A particle in a wavy disc with the harmonics 2 and 4

A hard wall follows (0.6ρ cos t, ρ sin t), with ρ = 1 − 0.2 cos 2t + 0.1 cos 4t. Bound the lowest eigenvalue λ of the continuum −∇² inside.

Bounds, including those on the sums u and v, are rounded outwards (lower ones down, upper ones up). Percentages come from the printed bounds.

The area is 0.615π, so Faber–Krahn gives λ ≥ 9.403. In polar coordinates, these two sums solve −∇²ψ = k²ψ exactly, for k = 3.61 and 3.71:

u = J₀(3.61r) − 0.86 J₂(3.61r) cos 2θ + 1.4 J₄(3.61r) cos 4θ + 3.7 J₆(3.61r) cos 6θ
v = J₀(3.71r) − 0.76 J₂(3.71r) cos 2θ + 1.1 J₄(3.71r) cos 4θ + 4.4 J₆(3.71r) cos 6θ

Along the part of the wall that symmetry doesn't repeat, with each term rounded to three decimals and left out if that gives zero:

t | r, θ | u on the wall | v on the wall
0° | 0.540, 0.0° | 0.253 − 0.294 + 0.043 + 0.004 = 0.006 | 0.222 − 0.269 + 0.038 + 0.005 = −0.004
7.5° | 0.544, 12.4° | 0.245 − 0.269 + 0.029 + 0.001 = 0.006 | 0.213 − 0.246 + 0.025 + 0.002 = −0.006
15° | 0.557, 24.1° | 0.219 − 0.204 − 0.005 − 0.004 = 0.006 | 0.187 − 0.186 − 0.005 − 0.005 = −0.009
22.5° | 0.578, 34.6° | 0.174 − 0.113 − 0.042 − 0.005 = 0.014 | 0.141 − 0.103 − 0.036 − 0.007 = −0.005
30° | 0.613, 43.9° | 0.103 − 0.013 − 0.068 − 0.001 = 0.021 | 0.070 − 0.012 − 0.059 − 0.001 = −0.002
37.5° | 0.666, 52.0° | 0.001 + 0.090 − 0.080 + 0.008 = 0.019 | −0.034 + 0.081 − 0.069 + 0.012 = −0.010
45° | 0.742, 59.0° | −0.133 + 0.189 − 0.072 + 0.023 = 0.007 | −0.166 + 0.170 − 0.062 + 0.031 = −0.027
52.5° | 0.843, 65.3° | −0.274 + 0.272 − 0.030 + 0.039 = 0.007 | −0.300 + 0.240 − 0.025 + 0.053 = −0.032
60° | 0.962, 70.9° | −0.376 + 0.312 + 0.066 + 0.038 = 0.040 | −0.389 + 0.268 + 0.056 + 0.052 = −0.013
67.5° | 1.087, 76.0° | −0.401 + 0.291 + 0.212 − 0.018 = 0.084 | −0.395 + 0.239 + 0.177 − 0.024 = −0.003
75° | 1.197, 80.9° | −0.357 + 0.225 + 0.367 − 0.150 = 0.085 | −0.334 + 0.171 + 0.302 − 0.201 = −0.062
82.5° | 1.273, 85.5° | −0.297 + 0.158 + 0.478 − 0.304 = 0.035 | −0.263 + 0.107 + 0.388 − 0.406 = −0.174
90° | 1.300, 90.0° | −0.271 + 0.132 + 0.516 − 0.374 = 0.003 | −0.234 + 0.082 + 0.418 − 0.498 = −0.232

A fine grid with a bound on the second derivative proves u ≥ 0.0023 and v ≤ −0.0011 on the whole wall. As v(0) = 1, a nodal domain of v lies inside, so λ ≤ 3.71² = 13.7641. If u were negative somewhere inside, that nodal domain would have the level 3.61², and so by Faber–Krahn an area of at least 0.4437π. For r ≤ 0.45, |Jₘ(x)| ≤ (x/2)ᵐ/m! gives u ≥ J₀(1.6245) − 0.311 > 0. The remaining area 0.4125π is too small. So u is positive, and by Barta λ ≥ 3.61² = 13.0321. Linear programs for the coefficients, which must leave a margin for the gaps in the grid, give:

highest order | lower | upper | gap/upper | time
0 | 3.42 | none found | – | 0.2 s
2 | 10.5 | 15.2 | 31% | 0.4 s
4 | 12.7 | 14.6 | 13% | 0.5 s
8 | 13.26 | 13.57 | 2.3% | 0.6 s
14 | 13.31 | 13.52 | 1.6% | 1.0 s
22 | 13.32 | 13.51 | 1.4% | 1.5 s
34 | 13.32 | 13.51 | 1.4% | 1.9 s

The best lower bound, 13.32, beats Faber–Krahn by 42%.